The Neumann gap of a polyomino of 23 squares

· · · · A B · · ·
· · · · · C · · ·
· · · D · E F G ·
H I J K L M · N O
P Q · R S T · U ·
· · · · V · · · ·
· · · · W · · · ·

With ∂ψ/∂n = 0 on the boundary of these 23 unit squares, the continuum −∇² has λ₁ = 0. Bound λ₂. Where is its eigenfunction steepest?

Bounds are rounded outwards (lower ones down, upper ones up). Widths come from the printed bounds.

Let m be the mean of ψ on a square. Over adjacent pairs, Σ(m − m′)² ≤ ∫|∇ψ|², and the variance within the squares is at most ∫|∇ψ|²/π². Adding the variances between and within them gives 1/λ₂ ≤ 1/a + 1/π², where a is the gap of the squares' graph Laplacian.

Dropping KR, LS and PQ leaves a tree. Join every pair of squares by its path. By Cauchy–Schwarz, 23/a is at most the largest total length of the paths through one link.

link | smaller side | sizes | each side's summed distances to it | total length
EM | ABCEFGNOU | 9, 14 | 20, 42 | 9×14 + 14×20 + 9×42 = 784
LM | DHIJKLPQ | 8, 15 | 21, 42 | 8×15 + 15×21 + 8×42 = 771
KL | DHIJKPQ | 7, 16 | 14, 57 | 7×16 + 16×14 + 7×57 = 735
JK | HIJPQ | 5, 18 | 8, 74 | 5×18 + 18×8 + 5×74 = 604
EF | FGNOU | 5, 18 | 9, 62 | 5×18 + 18×9 + 5×62 = 562
MT | RSTVW | 5, 18 | 8, 58 | 5×18 + 18×8 + 5×58 = 524
IJ | HIPQ | 4, 19 | 4, 92 | 4×19 + 19×4 + 4×92 = 520
FG | GNOU | 4, 19 | 5, 80 | 4×19 + 19×5 + 4×80 = 491
ST | RSVW | 4, 19 | 4, 76 | 4×19 + 19×4 + 4×76 = 456
GN | NOU | 3, 20 | 2, 99 | 3×20 + 20×2 + 3×99 = 397
CE | ABC | 3, 20 | 3, 70 | 3×20 + 20×3 + 3×70 = 330
HI | HP | 2, 21 | 1, 112 | 2×21 + 21×1 + 2×112 = 287
SV | VW | 2, 21 | 1, 96 | 2×21 + 21×1 + 2×96 = 255
BC | AB | 2, 21 | 1, 90 | 2×21 + 21×1 + 2×90 = 243
HP | P | 1, 22 | 0, 133 | 22 + 133 = 155
NO | O | 1, 22 | 0, 120 | 22 + 120 = 142
NU | U | 1, 22 | 0, 120 | 22 + 120 = 142
VW | W | 1, 22 | 0, 117 | 22 + 117 = 139
IQ | Q | 1, 22 | 0, 114 | 22 + 114 = 136
AB | A | 1, 22 | 0, 111 | 22 + 111 = 133
RS | R | 1, 22 | 0, 98 | 22 + 98 = 120
DK | D | 1, 22 | 0, 86 | 22 + 86 = 108

So a ≥ 23/784 and λ₂ ≥ 0.0292. The full Laplacian has the diagonal (1, 2, 2, 1, 3, 2, 2, 2, 3, 2, 4, 3, 3, 3, 1, 2, 2, 2, 4, 2, 1, 2, 1). With 0.0545 taken off it, the pivots are 0.946, 0.888, 0.819, 0.946, 1.72, 1.37, 1.21, 1.95, 2.43, 1.53, 2.24, 2.50, 1.57, 2.04, 0.456, 1.28, 0.091, 0.845, 0.825, −2.56, 0.086, 1.07, 0.0094. Only T's is negative, so a > 0.0545 and λ₂ ≥ 0.0542. From above, try a bilinear ψ with these corner values:

  ·   ·   ·   ·  16  16  15   ·   ·   ·
  ·   ·   ·   ·  16  15  14   ·   ·   ·
  ·   ·   · −10 −11  11  12  17  19   ·
−24 −23 −18 −12  −8   2   8  19  22  23
−24 −23 −20 −11  −6  −2   0  23  23  23
−24 −23 −23  −8  −6  −4  −2  24  24   ·
  ·   ·   ·   ·  −6  −6   ·   ·   ·   ·
  ·   ·   ·   ·  −6  −6   ·   ·   ·   ·

Summed from A to W, ∫|∇ψ|² = (4 + 12 + 58 + 40 + 352 + 426 + 76 + 6 + 106 + 348 + 136 + 336 + 328 + 60 + 4 + 6 + 36 + 96 + 64 + 48 + 6 + 16 + 0)/6 = 1282/3, ∫ψ² = (8932 + 8106 + 6112 + 3796 + 2620 + 7260 + 13378 + 19884 + 15928 + 8544 + 3148 + 600 + 304 + 17058 + 18634 + 19884 + 17838 + 2208 + 760 + 168 + 19884 + 1096 + 1296)/36 = 98719/18 and ∫ψ = 1. Without its mean, ψ gives λ₂ ≤ 0.0780. On triangles of diameter h, Crouzeix–Raviart elements with Liu's correction, and conforming linear ones, give these lower and upper bounds:

h | edges | lower | upper | width/upper | time
1 | 159 | 0.0605 | 0.0797 | 24% | 10 ms
1/2 | 594 | 0.0655 | 0.0734 | 11% | 30 ms
1/4 | 2292 | 0.0677 | 0.0709 | 4.5% | 50 ms
1/8 | 9000 | 0.0686 | 0.0700 | 2.0% | 0.4 s (also bounding λ₃ to λ₆)

As the last mesh also gives λ₃ ≥ 0.161, the level is simple. An accurate trial state spends these percentages of its kinetic energy in each square, uncertified (rounding makes the sum 97%):

 ·  ·  ·  · <1 <1  ·  ·  ·
 ·  ·  ·  ·  ·  2  ·  ·  ·
 ·  ·  ·  1  · 14 13  4  ·
<1  4 12  8 12 15  ·  3 <1
<1  1  ·  3  3  2  · <1  ·
 ·  ·  ·  · <1  ·  ·  ·  ·
 ·  ·  ·  · <1  ·  ·  ·  ·

E, F and M take 42% of it, on 13% of the area.